Testing the textbook uncertainty estimate for a Mie (4, 3) potential in three dimensions

(a) A particle in three dimensions has H = −∇² + V with V = 64/r⁴ − 256/(3r³) (ħ²/2m = 1). E₀ is its lowest energy. The kinetic energy here is at least (9/4)/⟨r²⟩. Let C be the minimum over s > 0 of F = 9/(4s²) + V(s). Prove or refute the claim E₀ ≥ C.
(b) E₀ is its lowest energy with angular momentum ℓ = 2. The kinetic energy here is at least (49/4)/⟨r²⟩. Let C be the minimum over s > 0 of F = 49/(4s²) + V(s). The rest is as in (a).

Bounds, including those on C, are rounded outwards (lower ones down, upper ones up). Gaps and percentages come from the rounded numbers as printed.

(a) The ground state has no node, so work among radial states. Here ∇²ψ = ψ″ + 2ψ′/r, with weight r².

Jensen's inequality would settle it if V were convex in r², but −256/(3r³) is concave in it. Here F = 9/(4s²) − 256/(3s³) + 64/s⁴, and
  s⁴(F + 96/5) = 96s⁴/5 + 9s²/4 − 256s/3 + 64 = (96/5)(s² − 1)² + (2560/63)(s − 21/20)² + 19s²/1260 ≥ 0
while F(1) = 9/4 − 256/3 + 64 = −229/12 < −19.08. So C is at most that, and at least −96/5 = −19.2.

For real W(r), integrating ‖ψ′ + Wψ‖² by parts gives H = A†A + U, with A = d/dr + W and U = V + div W − W², where div W = W′ + 2W/r (it is enough to treat ψ that vanish near r = 0). As A†A ≥ 0, E₀ ≥ inf U, and a number lies under U if the difference can be written with no negative term. With W = b + a/r², U = −b² + 2b/r − 2ab/r² − 256/(3r³) + (64 − a²)/r⁴, and inf U is largest near a = −3.98 and b = 3.74. For W = 7/2 − 7/(2r²),
  div W = 7/r and W² = 49/4 − 49/(2r²) + 49/(4r⁴)
  U = −49/4 + 7/r + 49/(2r²) − 256/(3r³) + 207/(4r⁴)
  r⁴(U + 44/3) = 29r⁴/12 + 7r³ + 49r²/2 − 256r/3 + 207/4 = (r − 1)²(29r²/12 + 71r/6 + 65/3) + (289/12)(r − 19/17)² ≥ 0
so E₀ ≥ −44/3 > −14.67. That exceeds C, so the claim is true here.

Upper bound. The mean energy of any trial state is at least E₀. Take ψ = φ = r¹⁰ e^(−9r), so that ψ′/φ = 10/r − 9. Averaging over the normalized φ², ⟨rⁿ⁺¹⟩/⟨rⁿ⟩ = (n + 23)/18, so ⟨1/r⁴⟩ = 4374/7315, ⟨1/r³⟩ = 243/385, ⟨1/r²⟩ = 54/77 and ⟨1/r⟩ = 9/11. Then
  kinetic = ⟨81 − 180/r + 100/r²⟩ = 81 − 1620/11 + 5400/77 = 27/7
  potential = ⟨−256/(3r³) + 64/r⁴⟩ = −20736/385 + 279936/7315 = −10368/665
and E₀ ≤ 27/7 − 10368/665 = −7803/665 < −11.73.

So −14.67 ≤ E₀ ≤ −11.73, a gap of 31% of the zero-point energy (9.42). Numerically (uncertified) E₀ ≈ −11.910. On the same scale the lower bound misses it by 29%, and the upper by 1.9%. C ≈ −19.123 lies below the numerical E₀ by 77% of that scale.

(b) Writing ψ = r²Yf(r), with Y a spherical harmonic, makes f a radial function in 7 dimensions, with ∇²f = f″ + 6f′/r and weight r⁶.

Jensen's inequality would settle it if V were convex in r², but −256/(3r³) is concave in it. Here F = 49/(4s²) − 256/(3s³) + 64/s⁴, and
  s⁴(F + 31/3) = 31s⁴/3 + 49s²/4 − 256s/3 + 64 = (31/3)(s² − 5/4)² + (457/12)(s − 512/457)² + 1153/21936 ≥ 0
while F(9/8) = 784/81 − 131072/2187 + 262144/6561 = −67568/6561 < −10.29. So C is at most that, and at least −31/3 > −10.34.

For real W(r), integrating ‖f′ + Wf‖² by parts gives H = A†A + U, with A = d/dr + W and U = V + div W − W², where div W = W′ + 6W/r (it is enough to treat f that vanish near r = 0). With W = b/r + a/r², U = (5b − b²)/r² + (−2ab + 4a − 256/3)/r³ + (64 − a²)/r⁴, and inf U is largest near a = −8.00 and b = 9.29. For W = 9/r − 8/r²,
  div W = 45/r² − 32/r³ and W² = 81/r² − 144/r³ + 64/r⁴
  U = 80/(3r³) − 36/r²
  r³(U + 243/25) = 243r³/25 − 36r + 80/3 = (r − 10/9)²(243r/25 + 108/5) ≥ 0
so E₀ ≥ −243/25 = −9.72. That exceeds C, so the claim is true here.

Upper bound. Take f = φ = r⁷ e^(−15r/2), so that f′/φ = 7/r − 15/2. Averaging over the normalized φ², ⟨rⁿ⁺¹⟩/⟨rⁿ⟩ = (n + 21)/15, so ⟨1/r⁴⟩ = 1125/2584, ⟨1/r³⟩ = 75/152, ⟨1/r²⟩ = 45/76 and ⟨1/r⟩ = 3/4. Then
  kinetic = ⟨225/4 − 105/r + 49/r²⟩ = 225/4 − 315/4 + 2205/76 = 495/76
  potential = ⟨−256/(3r³) + 64/r⁴⟩ = −800/19 + 9000/323 = −4600/323
and E₀ ≤ 495/76 − 4600/323 = −9985/1292 < −7.72.

So −9.72 ≤ E₀ ≤ −7.72, a gap of 25% of the binding energy. Numerically (uncertified) E₀ ≈ −7.909. On the same scale the lower bound misses it by 23%, and the upper by 2.4%. C ≈ −10.300 lies below the numerical E₀ by 30% of that scale.